Quantum bond vibrations in an acyclic C₁₃H₁₅⁻ skeleton

In a Su–Schrieffer–Heeger model without Coulomb terms, 14 π electrons in all, each of spin ½, move on 13 carbon atoms, bonded along 1–2–3–4–5–6–7–8–9–10, 7–13, 8–12, 9–11. The one-electron matrix h has −t on each of the 12 bonds, and each t is the coordinate of its own untruncated oscillator, with the potential (t − 1)²/κ and the quantum ω. In units of an unstrained bond's hopping, κ = 0.5 and ω = 0.2. Enclose the ground energy E, counted from the free oscillators' zero-point energy.

Bounds are rounded outwards (lower ones down, upper ones up), and both terms of a bond's energy are rounded so as to lower it. The tables' gaps come from the printed numbers.

At t = 1, det(x + h) = x(x¹² − 12x¹⁰ + 52x⁸ − 100x⁶ + 84x⁴ − 26x² + 2). The occupied Hückel levels are −2.182, −1.810, −1.495, −1.089, −0.655, −0.336, 0, which before rounding give −15.133. A Lewis structure that doubles 1–2, 3–4, 5–6, 7–13, 8–12, 9–11, at t = 1.5, gives E ≤ −6·2.5 = −15.

At any geometry the electrons' energy is at least −tr|X| + μ, with X = h − μ, and tr|X| ≤ tr(A + XA⁻¹X)/2 for every matrix A > 0. That is quadratic in the t's, so H lies above a set of softened harmonic oscillators. For μ = 0 and a diagonal A, each atom adds −A/2. A bond gains −ct², with c the mean of 1/A on its two atoms, and its ground energy is −c/(1 − κc) + (ω/2)(√(1 − κc) − 1).
A = 1.9, as in McClelland's bound, gives E ≥ −13·0.95 − 12(0.7143 + 0.0142) = −21.092. Better, take A = 1.4 on the five atoms with one bond, 1.9 on the five atoms with two bonds and 2.3 on the three atoms with three bonds:
one bond of type 1–2: c = 165/266, 1 − κc = 367/532, energy −0.8992 − 0.017
four bonds of type 1–3: c = 185/322, 1 − κc = 459/644, energy −0.8062 − 0.0156
four bonds of type 2–2: c = 10/19, 1 − κc = 14/19, energy −0.7143 − 0.0142
one bond of type 2–3: c = 210/437, 1 − κc = 332/437, energy −0.6326 − 0.0129
two bonds of type 3–3: c = 10/23, 1 − κc = 18/23, energy −0.5556 − 0.0116
So E ≥ −(5·1.4 + 5·1.9 + 3·2.3)/2 − 1·0.9162 − 4·0.8218 − 4·0.7285 − 1·0.6455 − 2·0.5672 = −20.5973.

From above, relaxing the bonds to t = 1 + κp, with p the bond order, moves the levels to −2.77, −2.38, −1.99, −1.50, −0.99, −0.58, 0, at an elastic cost of 2.666. From the unrounded levels, that determinant gives E ≤ −17.753, and mixing in states with one phonon and one electron–hole pair gives E ≤ −17.806 (20 ms). The unrounded levels' HOMO–LUMO gap goes from 0.336 to 0.576. The tables give upper minus lower bound relative to the upper bound's gain over Hückel, here 2.673. The choice A = |X|, with μ at the Fermi level, makes the inequality exact at one geometry. At the relaxed one its diagonal is 1.31, 1.82, 1.67, 1.71, 1.72, 1.64, 2.07, 2.03, 2.15, 1.04, 1.04, 1.29, 1.21. The first two rows are worked above, and each later bound is a separate certificate with a full matrix A.
A | E ≥ | gap
a number | −21.092 | 123%
by number of bonds | −20.5973 | 104%
|X| with every t ≈ 1.31 | no bound: the oscillators are unstable | undefined
|X| at the relaxed geometry | −18.122 | 12%
optimized (20 ms) | −18.078 | 10%

At the relaxed geometry the comparison potential touches the true one and is convex, so for classical nuclei that geometry is the global minimum (to 10⁻⁶ in energy). The optimized A leaves frequencies of 0.43, 0.63, 0.65, 0.68, 0.74, 0.75, 0.81, 0.82, 0.84, 0.86, 0.87, 0.88 times ω. Against the determinant it loses 0.325, 6.7% of that in the potential's minimum and 93.3% in zero-point energy, while the phonon admixture gains 0.053. Uncertified:
bonds | Hückel p | relaxed t | mean t in the lower bound
1–2 | 0.86 | 1.45 | 1.44
2–3 | 0.49 | 1.21 | 1.22
3–4 | 0.76 | 1.41 | 1.38
4–5 | 0.52 | 1.23 | 1.24
5–6 | 0.77 | 1.41 | 1.39
6–7 | 0.46 | 1.20 | 1.21
7–8 | 0.38 | 1.16 | 1.17
7–13 | 0.80 | 1.43 | 1.41
8–9 | 0.36 | 1.15 | 1.16
8–12 | 0.85 | 1.44 | 1.43
9–10, 9–11 | 0.66 | 1.34 | 1.33

one change | range of relaxed t | E ≥, relaxed A | E ≥, optimized A | E ≤ | gap
ω = 0.03 | as above | −17.809 | −17.806 | −17.761 | 1.7%
ω = 0.3 | as above | −18.306 | −18.226 | −17.829 | 15%
ω = 0.5 | as above | −18.674 | −18.505 | −17.870 | 23%
ω = 1 | as above | −19.594 | −19.145 | −17.953 | 42%
κ = 0.1 | 1.03 to 1.09 | −15.732 | −15.730 | −15.663 | 13%
κ = 0.2 | 1.07 to 1.18 | −16.327 | −16.320 | −16.195 | 12%
κ = 0.3 | 1.10 to 1.27 | −16.921 | −16.908 | −16.729 | 11%
κ = 1.2 | 1.31 to 2.13 | unstable | −22.186 | −21.653 | 8.2%
κ = 1.5 | 1.36 to 2.43 | unstable | −23.965 | −23.336 | 7.7%